Planar squeezing of a spin 15: bounds from sums of squares

How closely can a spin have both S_x = 15 and S_y = 0? The mean of (S_x − 15)² + S_y² is that of H + 225. On the 31 states of S = 15, with [S_x, S_y] = iS_z,
H = S_x² + S_y² − 30 S_x.
Bound the lowest eigenvalue E.

Bounds are rounded outwards (lower ones down, upper ones up). Gaps and percentages come from the printed numbers, unless stated otherwise.

A coherent state along the unit vector n has ⟨S_x²⟩ = 217.5 n_x² + 7.5, so ⟨H⟩ = 217.5 n_x² + 217.5 n_y² − 450 n_x + 15. At n = (1, 0, 0), E ≤ −217.50. At the unrounded minimum the curvatures of ⟨H⟩/S are 1.000 and 30.00, so harmonic fluctuations would lower its −217.500 by (√30.00 − √1.000)²/4, to −222.511 (uncertified). With m the projection on the unrounded best n, the states m = 14 and 13 lie 15.5 and 32.0 above m = 15, and |⟨15|H|13⟩| ≈ 10.4. Mixing m ≥ 13 gives E ≤ −220.598, m ≥ 11 gives E ≤ −221.384, m ≥ 7 gives E ≤ −221.586 and m ≥ −1 gives E ≤ −221.589.

Berezin–Lieb. H is an integral over coherent-state projectors, which resolve the identity, of a function found by S_x → 16 n_x and S_x² → 16·16.5 n_x² − 8. So E is at least that function's minimum on the sphere. The function is 264 n_x² + 264 n_y² − 480 n_x − 16. Completing squares, E ≥ −16 − 240²/264 ≥ −234.19.

Real squares. No multiple of the Casimir S_x² + S_y² + S_z² = 240 is needed. Completing each square, E ≥ 0 − 15² ≥ −225.00. Equality would need the sharp values S_x = 15 and S_y = 0, against ΔS_y ΔS_z ≥ |⟨S_x⟩|/2 = 7.5.

Complex squares are positive too, and bring in the commutators:
A = 1.04 S_x − 14.9, A†A = 1.0816 S_x² − 30.992 S_x + 222.01,
B = 0.04 S_z − 0.2 iS_y, B†B = 0.04 S_y² + 0.0016 S_z² − 0.008 S_x.
With 0.04 times the Casimir,
H + 9.6 = 1.04 S_x² + 1.04 S_y² + 0.04 S_z² − 30 S_x = A†A/1.04 + B†B/0.04 + r S_y² − 14.9²/1.04,
where r = 1.04 − 0.2²/0.04 ≈ 0.040 > 0. So E ≥ −9.6 − 14.9²/1.04 ≥ −223.08.

Diagonalization gives E ≤ −221.58914, which is about 4.09 below the best coherent state's −217.500. Gaps are shares of that 4.09. The ground state's unrounded moments give ⟨A†A/1.04⟩ ≈ 0.97, ⟨B†B/0.04⟩ ≈ 0.42 and ⟨r S_y²⟩ ≈ 0.098. The harmonic estimate is too low by 23%. The best sums of squares of polynomials of degree d in the spin give these bounds, beside the (uncertified) moments of their dual solutions. Each row has its own certificate, which isn't printed, so d = 1 can beat the rounded squares above.
d | operators | E ≥ | gap | ⟨S_x²⟩ | ⟨S_y²⟩ | ⟨S_z²⟩ | ⟨S_x⟩ | time
1 | 4 | −223.00878 | 35% | 203.65 | 1.46 | 34.89 | 14.27 | 20 ms
2 | 9 | −221.59135 | 0.054% | 215.10 | 2.45 | 22.46 | 14.64 | 40 ms
3 | 16 | −221.58915 | 0.00024% | 215.14 | 2.45 | 22.41 | 14.64 | 0.1 s
exact | – | −221.58915 | – | 215.14 | 2.45 | 22.41 | 14.64 | –

For other spins, with the linear terms multiplied by S/15, the energy, that scale and each method's gap are below. The row S = 15 uses the figures above, and the others unrounded ones.
S | E ≤ | scale | Berezin–Lieb | real squares | d = 1 | d = 2
7/2 | −11.08 | 0.589 | 753% | 197% | 99% | ≤0.01%
15/2 | −54.19 | 1.70 | 438% | 121% | 55% | 0.035%
15 | −221.58 | 4.09 | 308% | 83% | 35% | 0.054%
30 | −894.38 | 9.39 | 238% | 60% | 23% | 0.064%
60 | −3590.83 | 20.8 | 196% | 44% | 16% | 0.066%